An electron in a hard sphere with a cubic field

In atomic units and without spin, H = ½p² + 40(x⁴ + y⁴ + z⁴ − 3x²y² − 3y²z² − 3z²x²) in the continuum ball r < 1, with ψ = 0 at its wall. Enclose E, the lowest level with L_z ≡ 0 mod 4, even parity in y and odd parity in z. Levels are counted within that sector.

Bounds are rounded outwards (lower ones and floors down, upper ones up). Gaps come from the printed numbers.

Split off U = 40(x⁴ + y⁴ + z⁴ − 3x²y² − 3y²z² − 3z²x²), which is at least −80/3 in the ball. The rest separates, and local energies bound its first levels:
level | orbital (m) | at least | with U = −80/3
1 | 2p (0) | 10.09 | −16.58
2 | 4f (0) | 24.41 | −2.26
3 | 3p (0) | 29.83 | 3.16
4 | 6h (0) | 43.76 | 17.09
5 | 6h (4) | 43.76 | 17.09
6 | 5f (0) | 54.25 | 27.58

Try f = r(1 − r)Y(1, 0), where Y(ℓ, m) are normalized spherical harmonics with Condon–Shortley signs, taken real and going as cos mφ.
  (x⁴ + y⁴ + z⁴ − 3x²y² − 3y²z² − 3z²x²)Y(1, 0) = r⁴[(4√21/63)Y(3, 0) + (√1155/231)Y(5, 4) + (5√33/99)Y(5, 0)], and ⟨r⁴⟩ = 7/33.
With ⟨½p²⟩ = 21/2, E ≤ 10.5, and the variance is 53.19. Temple's bound E ≥ ⟨H⟩ − variance/(ρ − ⟨H⟩) needs a floor ρ under level 2 but above ⟨H⟩, and −2.26 is too low.

To raise it, replace U by sU − (80/3)(1 − s), so that every level rises with s. A floor ρ for one level then stays valid at larger s. There, each negative root of (H − ρ)v = μ(H − ρ)²v in a basis gives a floor ρ + 1/μ for one of the levels below (Lehmann). With 100 polynomials, and each s chosen beforehand from their Ritz values:
s | floor used | new floors, from level 1 | seconds, given the matrices
0.35 | 27.58 for level 6 | −7.33, 7.56, 12.51, 25.45, 27.31 | 0.004
0.4 | 27.31 for level 5 | −6.02, 8.93, 13.85, 26.63 | 0.004
0.85 | 26.63 for level 4 | 5.62, 20.91, 25.92 | 0.004
1 | 25.92 for level 3 | 9.45, 24.77 | 0.004
With ρ = 24.77 as the floor for level 2, the single function f gives about 10.500 − 53.19/14.27, so E ≥ 6.7. Four orthogonal functions, each normalized, do better:
function | row of H | row of H² | coefficient
r(1 − r)Y(1, 0) | 10.50, 2.71, 3.09, 3.22 | 163.44, 244.13, 157.82, 249.22 | 30
r(1 − r)(r − 5/8)Y(1, 0) | 2.71, 32.70, 3.08, 3.74 | 244.13, 1635.72, 278.48, 457.19 | −6
r³(1 − r)Y(3, 0) | 3.09, 3.08, 30.14, 2.83 | 157.82, 278.48, 1391.41, 322.85 | −1
r⁵(1 − r)Y(5, 0) | 3.22, 3.74, 2.83, 55.39 | 249.22, 457.19, 322.85, 4959.12 | −1
That mixture has ⟨H⟩ ≈ 9446.03/938 ≈ 10.07, ⟨H²⟩ ≈ 109496.99/938 ≈ 116.73 and variance 15.3, so 9.0 ≤ E ≤ 10.1.

Lehmann's lower bound is Temple's for the best mixture. Here it and Ritz's upper bound use polynomials in r, x, y and z that vanish at the wall, and Δ ≈ 15.3 is the distance to level 2.
degree | functions | Lehmann from 24.77 | Ritz | gap/Δ | seconds, given the matrices
2 | 1 | 6.7 | 10.6 | 0.25 | 0.003
3 | 2 | 8.9 | 10.2 | 0.085 | 0.003
4 | 4 | 9.03 | 9.74 | 0.046 | 0.004
5 | 6 | 9.16 | 9.71 | 0.036 | 0.005
6 | 10 | 9.26 | 9.51 | 0.016 | 0.005
8 | 20 | 9.441 | 9.455 | 9.2e-4 | 0.004
10 | 35 | 9.4470 | 9.4519 | 3.2e-4 | 0.005
12 | 56 | 9.45124 | 9.45141 | 1.1e-5 | 0.006
15 | 100 | 9.4513900 | 9.4513926 | 1.7e-7 | 0.009
The first floor, −2.26, is below E itself.

The best function has ⟨x⁴ + y⁴ + z⁴ − 3x²y² − 3y²z² − 3z²x²⟩ ≈ −0.0314 (f has 0), and its largest weights are 0.9704 on Y(1, 0), 0.0226 on Y(3, 0), 0.0040 on Y(5, 0), 0.0028 on Y(5, 4) and 1.4e-4 on Y(7, 0) (uncertified).

Scaling the applied field:
factor | steps in s | level 2's floor before | after | lower | upper
0.1 | 1 | 21.74 | 24.59 | 10.0883 | 10.0884
0.3 | 1 | 16.41 | 24.85 | 10.0337 | 10.0338
0.7 | 3 | 5.74 | 24.98 | 9.7734 | 9.7735
1 | 4 | −2.26 | 24.77 | 9.4513 | 9.4514
1.3 | 6 | −10.26 | 24.34 | 9.0197 | 9.0198